A dodecomino in the magnetic field B = 2

· · · · ■ ·
· · ■ ■ ■ ■
· ■ ■ ■ ■ ·
■ ■ ■ · · ·

These unit squares have the origin at the picture's lower left corner. Bound the lowest eigenvalue λ₁ of the continuum (−i∇ − A)², with curl A = B and hard walls.

Bounds, including that on |A|, are rounded outwards (lower ones down, upper ones up). Percentages come from the printed bounds.

The flux is 2×12/2π = 3.82 quanta. Take A = B(0.2x − 0.6y + 0.5, 0.4x − 0.2y − 1).

hull corner | A/B | squared
(0, 0) | (0.5, −1) | 1.25
(3, 0) | (1.1, 0.2) | 1.25
(5, 1) | (0.9, 0.8) | 1.45
(6, 2) | (0.5, 1) | 1.25
(6, 3) | (−0.1, 0.8) | 0.65
(5, 4) | (−0.9, 0.2) | 0.85
(4, 4) | (−1.1, −0.2) | 1.25
(2, 3) | (−0.9, −0.8) | 1.45
(0, 1) | (−0.1, −1.2) | 1.45

So |A| ≤ 1.21B, and by the triangle inequality no √λₙ moves faster than 1.21 per unit of B. If the bound so carried for level n exceeds Ritz value n − 1, Lehmann–Goerisch restores tight lower bounds below n. Each step thus spends at least one level. At B = 0, where Lehmann–Goerisch starts the chain from Liu's bound on a higher level, 3.0692 ≤ λ₁ ≤ 3.0696. Each row carries one bound to the next field, checks it against the Ritz value below it, and encloses λ₁ there.

at the old B | new B | carried bound | Ritz | λ₁
λ₂₈ ≥ 39.89 | 0.04 | (√39.89 − 0.0484)² ≥ 39.28 | λ₂₇ ≤ 38.52 | 3.069 to 3.070
λ₂₆ ≥ 37.58 | 0.1 | (√37.58 − 0.0726)² ≥ 36.69 | λ₂₅ ≤ 35.95 | 3.070 to 3.071
λ₂₅ ≥ 35.63 | 0.12 | (√35.63 − 0.0242)² ≥ 35.34 | λ₂₄ ≤ 34.80 | 3.070 to 3.072
λ₂₄ ≥ 34.62 | 0.16 | (√34.62 − 0.0484)² ≥ 34.05 | λ₂₃ ≤ 33.58 | 3.071 to 3.073
λ₂₃ ≥ 33.31 | 0.22 | (√33.31 − 0.0726)² ≥ 32.47 | λ₂₂ ≤ 32.18 | 3.074 to 3.075
λ₂₂ ≥ 31.92 | 0.38 | (√31.92 − 0.1936)² ≥ 29.76 | λ₂₁ ≤ 29.36 | 3.083 to 3.085
λ₂₁ ≥ 29.18 | 0.4 | (√29.18 − 0.0242)² ≥ 28.91 | λ₂₀ ≤ 28.53 | 3.085 to 3.087
λ₁₉ ≥ 28.00 | 0.54 | (√28.00 − 0.1694)² ≥ 26.23 | λ₁₈ ≤ 25.85 | 3.099 to 3.100
λ₁₈ ≥ 25.69 | 0.62 | (√25.69 − 0.0968)² ≥ 24.71 | λ₁₇ ≤ 24.32 | 3.108 to 3.110
λ₁₇ ≥ 24.21 | 0.66 | (√24.21 − 0.0484)² ≥ 23.73 | λ₁₆ ≤ 23.42 | 3.113 to 3.115
λ₁₆ ≥ 23.28 | 0.7 | (√23.28 − 0.0484)² ≥ 22.81 | λ₁₅ ≤ 22.48 | 3.119 to 3.120
λ₁₅ ≥ 22.37 | 0.72 | (√22.37 − 0.0242)² ≥ 22.14 | λ₁₄ ≤ 21.81 | 3.122 to 3.123
λ₁₄ ≥ 21.69 | 0.86 | (√21.69 − 0.1694)² ≥ 20.14 | λ₁₃ ≤ 20.03 | 3.144 to 3.146
λ₁₃ ≥ 19.86 | 0.94 | (√19.86 − 0.0968)² ≥ 19.00 | λ₁₂ ≤ 18.78 | 3.159 to 3.161
λ₁₂ ≥ 18.73 | 1.08 | (√18.73 − 0.1694)² ≥ 17.29 | λ₁₁ ≤ 17.11 | 3.188 to 3.190
λ₁₁ ≥ 17.04 | 1.22 | (√17.04 − 0.1694)² ≥ 15.67 | λ₁₀ ≤ 15.46 | 3.221 to 3.222
λ₁₀ ≥ 15.43 | 1.32 | (√15.43 − 0.121)² ≥ 14.49 | λ₉ ≤ 14.21 | 3.246 to 3.248
λ₉ ≥ 14.13 | 1.4 | (√14.13 − 0.0968)² ≥ 13.41 | λ₈ ≤ 13.24 | 3.268 to 3.270
λ₈ ≥ 13.20 | 1.48 | (√13.20 − 0.0968)² ≥ 12.50 | λ₇ ≤ 12.37 | 3.292 to 3.293
λ₆ ≥ 11.89 | 1.7 | (√11.89 − 0.2662)² ≥ 10.12 | λ₅ ≤ 9.918 | 3.362 to 3.363
λ₅ ≥ 9.874 | 1.86 | (√9.874 − 0.1936)² ≥ 8.694 | λ₄ ≤ 8.552 | 3.419 to 3.420
λ₄ ≥ 8.469 | 2 | (√8.469 − 0.1694)² ≥ 7.511 | λ₃ ≤ 6.117 | 3.47257 to 3.47330

After 22 steps with 2291 quintic functions (20 s), 3.47257 ≤ λ₁ ≤ 3.47330, a width of 0.18% of the magnetic shift, which is about 3.47330 − 3.0692 = 0.4041. Also 4.563 ≤ λ₂ ≤ 4.566 and 6.112 ≤ λ₃ ≤ 6.117. The Landau bound λ₁ ≥ B reaches 58% of λ₁, and the diamagnetic bound, which is the field-free 3.0692, reaches 88%. Uncertified, the field-free state has the position covariance C ≈ [0.579, 0.201; 0.201, 0.249], so its shift B² det C/tr C ≈ 0.501 in the best linear gauge is 1.24 times the true one.